A particle in a polyiamond of 31 triangles

·· ·· ▲A ·· ▲B ▼C ·· ·· ··
·· ▲D ▼E ▲F ▼G ▲H ▼I ▲J ··
▲K ▼L ▲M ▼N ▲O ▼P ▲Q ▼R ▲S
▼T ▲U ▼V ▲W ▼X ▲Y ▼Z ▲a ▼b
·· ▼c ·· ▼d ▲e ·· ·· ·· ··

These equilateral triangles of side 1 are joined along their common edges. Bound the lowest eigenvalue λ₁ of the continuum −∇² with hard walls. Which corners limit the accuracy?

Bounds are rounded outwards (lower ones down, upper ones up), and the tabulated levels μ are rounded down. Gaps come from the printed bounds.

The area is 31√3/4, so Faber–Krahn gives λ₁ ≥ 1.353. Along the three lattice directions, chord lengths ℓ are at most (5, 5, 4) in M, N and V; (5, 4, 4) in F, G, O, P, W and X; (4, 4, 4) in H. Each chord costs at least π²/ℓ², |∇ψ|² is 2/3 of the three squared derivatives' sum, and no triangle, listed or not, has a smaller Σ1/ℓ² than the first, so λ₁ ≥ (2π²/3)(1/25 + 1/25 + 1/16) ≥ 0.9376.

Crouzeix–Raviart functions are linear on each triangle and match only at edge midpoints. Their lowest level μ obeys μu = 16u − 4s, where s sums u over the other edges of an edge's two triangles. By Collatz–Wielandt, the largest s/u for any positive u on the 37 inner edges bounds μ from below:

edge | u | s | s/u ≤
AE | 23 | 30 + 53 = 83 | 3.609
BC | 10 | 35 | 3.500
BG | 35 | 10 + 61 + 56 = 127 | 3.629
DE | 30 | 23 + 32 + 53 = 108 | 3.600
DL | 32 | 30 + 29 + 57 = 116 | 3.625
EF | 53 | 23 + 30 + 61 + 77 = 191 | 3.604
FG | 61 | 35 + 53 + 77 + 56 = 221 | 3.623
FN | 77 | 53 + 61 + 79 + 86 = 279 | 3.624
GH | 56 | 35 + 61 + 39 + 67 = 202 | 3.608
HI | 39 | 56 + 67 + 17 = 140 | 3.590
HP | 67 | 56 + 39 + 81 + 65 = 241 | 3.598
IJ | 17 | 39 + 22 = 61 | 3.589
JR | 22 | 17 + 42 + 20 = 79 | 3.591
KL | 29 | 32 + 15 + 57 = 104 | 3.587
KT | 15 | 29 + 23 = 52 | 3.467
LM | 57 | 32 + 29 + 79 + 66 = 206 | 3.615
MN | 79 | 77 + 57 + 66 + 86 = 286 | 3.621
MV | 66 | 57 + 79 + 46 + 57 = 239 | 3.622
NO | 86 | 77 + 79 + 81 + 75 = 312 | 3.628
OP | 81 | 67 + 86 + 75 + 65 = 293 | 3.618
OX | 75 | 86 + 81 + 59 + 46 = 272 | 3.627
PQ | 65 | 67 + 81 + 42 + 45 = 235 | 3.616
QR | 42 | 22 + 65 + 45 + 20 = 152 | 3.620
QZ | 45 | 65 + 42 + 32 + 24 = 163 | 3.623
RS | 20 | 22 + 42 + 8 = 72 | 3.600
Sb | 8 | 20 + 9 = 29 | 3.625
TU | 23 | 15 + 46 + 20 = 81 | 3.522
UV | 46 | 66 + 23 + 20 + 57 = 166 | 3.609
Uc | 20 | 23 + 46 = 69 | 3.450
VW | 57 | 66 + 46 + 59 + 35 = 206 | 3.615
WX | 59 | 75 + 57 + 35 + 46 = 213 | 3.611
Wd | 35 | 57 + 59 + 10 = 126 | 3.600
XY | 46 | 75 + 59 + 32 = 166 | 3.609
YZ | 32 | 45 + 46 + 24 = 115 | 3.594
Za | 24 | 45 + 32 + 9 = 86 | 3.584
ab | 9 | 8 + 24 = 32 | 3.556
de | 10 | 35 | 3.500

So μ ≥ 16 − 4×127/35 = 52/35, from BG. Liu's bound 1/λ₁ ≤ 1/μ + (0.1893h)² allows for what such functions miss on triangles of side h. With h = 1 it gives λ₁ ≥ 1.410. From above, take a continuous piecewise linear ψ with these values on the lattice with h = 1/2, where dots lie on the wall:

             ·       ·   ·   ·
           ·   ·   ·   1   ·
         ·   3   ·   4   ·   ·   ·
       ·   6   9  11  11   8   5   ·
     ·   7  13  17  18  16  12   6   ·
   ·   6  13  18  20  19  16  11   5   ·
 ·   4   9  14  17  18  16  12   8   3   ·
   ·   4   7  10  11  10   8   6   3   ·
     ·   2   ·   4   ·   ·   ·   ·   ·
       ·   ·   ·   1   ·
         ·       ·   ·   ·

With Σψ² = 5328 and Σψψ′ = 14132 over neighbouring pairs, λ₁ ≤ 32(15984 − 14132)/(15984 + 14132) ≤ 1.968. On finer meshes, the same two methods give:

h | edges | μ | lower | upper | gap/upper | time
1/2 | 167 | 1.6989 | 1.673 | 1.961 | 15% | 8 ms
1/4 | 706 | 1.763 | 1.756 | 1.865 | 5.8% | 20 ms
1/8 | 2900 | 1.7899 | 1.788 | 1.832 | 2.4% | 40 ms
1/16 | 11752 | 1.801 | 1.800 | 1.819 | 1.0% | 0.4 s (also bounding λ₂ to λ₅)

The finest mesh also proves λ₂ ≥ ρ = 3.5. For a normalized trial state u of energy Λ < ρ and a field σ with div σ = −Λu, let η² = ∫|σ − ∇u|². Lehmann–Goerisch gives 1/λ₁ ≤ 1/Λ + ρη²/(Λ²(ρ − Λ)).

degree | triangles | η² | lower | upper Λ | gap/upper | time
2 | 124 | 0.033 | 1.765 | 1.8325 | 3.7% | 10 ms
4 | 124 | 0.0088 | 1.796 | 1.815 | 1.0% | 20 ms
2 | 228, graded | 0.00443 | 1.8041 | 1.8133 | 0.51% | 10 ms
4 | 332, graded | 4.1×10⁻⁵ | 1.809362 | 1.809447 | 0.0047% | 30 ms

At a corner of angle θ, ψ grows as r to the power 180°/θ. With degree 4 and no grading, the small triangles that touch singular corners hold these shares of η²:

corner shared by | angle | exponent | share
ABEFG | 300° | 3/5 | 31.3%
WXYde | 300° | 3/5 | 23.6%
UVWcd | 300° | 3/5 | 23.5%
BCGHI | 300° | 3/5 | 21.1%
the other six together | – | – | 0.1%

The rest of the mesh holds 0.4%.